The Neumann gap of a polyomino of 20 squares

· A B · C · ·
· D E F G H I
J K L M · · ·
N O P Q R · ·
· · S T · · ·

With ∂ψ/∂n = 0 on the boundary of these 20 unit squares, the continuum −∇² has λ₁ = 0. Bound λ₂. Where does the comparison with a graph lose?

Bounds are rounded outwards (lower ones down, upper ones up). Widths come from the printed bounds.

Let m be the mean of ψ on a square. Over adjacent pairs, Σ(m − m′)² ≤ ∫|∇ψ|², and the variance within the squares is at most ∫|∇ψ|²/π². Adding the variances between and within them gives 1/λ₂ ≤ 1/a + 1/π², where a is the gap of the squares' graph Laplacian.

Dropping AD, DK, FM, NO, OP, PQ and ST leaves a tree. Join every pair of squares by its path. By Cauchy–Schwarz, 20/a is at most the largest total length of the paths through one link.

link | smaller side | sizes | each side's summed distances to it | total length
EL | ABCDEFGHI | 9, 11 | 17, 20 | 9×11 + 11×17 + 9×20 = 466
EF | CFGHI | 5, 15 | 8, 35 | 5×15 + 15×8 + 5×35 = 370
FG | CGHI | 4, 16 | 4, 50 | 4×16 + 16×4 + 4×50 = 328
LM | MQRT | 4, 16 | 5, 37 | 4×16 + 16×5 + 4×37 = 292
KL | JKNO | 4, 16 | 4, 38 | 4×16 + 16×4 + 4×38 = 280
MQ | QRT | 3, 17 | 2, 53 | 3×17 + 17×2 + 3×53 = 244
GH | HI | 2, 18 | 1, 67 | 2×18 + 18×1 + 2×67 = 188
JK | JN | 2, 18 | 1, 55 | 2×18 + 18×1 + 2×55 = 164
BE | AB | 2, 18 | 1, 45 | 2×18 + 18×1 + 2×45 = 144
LP | PS | 2, 18 | 1, 43 | 2×18 + 18×1 + 2×43 = 140
HI | I | 1, 19 | 0, 85 | 19 + 85 = 104
JN | N | 1, 19 | 0, 73 | 19 + 73 = 92
QR | R | 1, 19 | 0, 71 | 19 + 71 = 90
QT | T | 1, 19 | 0, 71 | 19 + 71 = 90
CG | C | 1, 19 | 0, 69 | 19 + 69 = 88
AB | A | 1, 19 | 0, 63 | 19 + 63 = 82
PS | S | 1, 19 | 0, 61 | 19 + 61 = 80
KO | O | 1, 19 | 0, 57 | 19 + 57 = 76
DE | D | 1, 19 | 0, 47 | 19 + 47 = 66

So a ≥ 10/233 and λ₂ ≥ 0.0427. The full Laplacian has the diagonal (2, 2, 1, 3, 4, 3, 3, 2, 1, 2, 4, 4, 3, 2, 3, 4, 4, 1, 2, 2). With 0.142 taken off it, the pivots are 1.86, 1.32, 0.858, 2.10, 2.16, 2.39, 1.27, 1.07, −0.073, 1.86, 2.69, 2.97, 3.32, 1.19, 1.13, 2.14, 3.02, 0.526, 1.26, 0.031. Only I's is negative, so a > 0.142 and λ₂ ≥ 0.139. From above, try a bilinear ψ with these corner values:

 · −4 −3 −3 14 13  ·  ·
 · −4 −3  0 10 15 22 24
−7 −6 −4 −1  5 16 22 24
−7 −7 −5 −4 −4 −5  ·  ·
−7 −7 −6 −6 −5 −5  ·  ·
 ·  · −7 −6 −6  ·  ·  ·

Summed from A to T, ∫|∇ψ|² = (6 + 36 + 66 + 28 + 60 + 454 + 444 + 256 + 24 + 4 + 30 + 52 + 306 + 0 + 16 + 16 + 16 + 4 + 4 + 4)/6 = 913/3, ∫ψ² = (444 + 198 + 6108 + 664 + 174 + 664 + 4974 + 12784 + 19056 + 1642 + 1104 + 466 + 180 + 1764 + 1414 + 1000 + 820 + 814 + 1408 + 1192)/36 = 28435/18 and ∫ψ = 1. Without its mean, ψ gives λ₂ ≤ 0.193. On triangles of diameter h, Crouzeix–Raviart elements with Liu's correction, and conforming linear ones, give these lower and upper bounds:

h | edges | lower | upper | width/upper | time
1 | 134 | 0.152 | 0.196 | 22% | 10 ms
1/2 | 508 | 0.164 | 0.183 | 10% | 30 ms
1/4 | 1976 | 0.1698 | 0.1769 | 4.0% | 60 ms
1/8 | 7792 | 0.1719 | 0.1748 | 1.7% | 0.4 s (also bounding λ₃ to λ₆)

Test each step on an accurate normalized trial state, of energy 0.1733 (uncertified). Its Σ(m − m′)² is 0.144, which is 83% of that energy. Its means carry 98.7% of the norm, and their Rayleigh quotient on the graph is 0.146, against a ≈ 0.143. The largest jumps in m are 0.22 at FG, 0.17 at GH, 0.13 at EF and 0.11 at FM.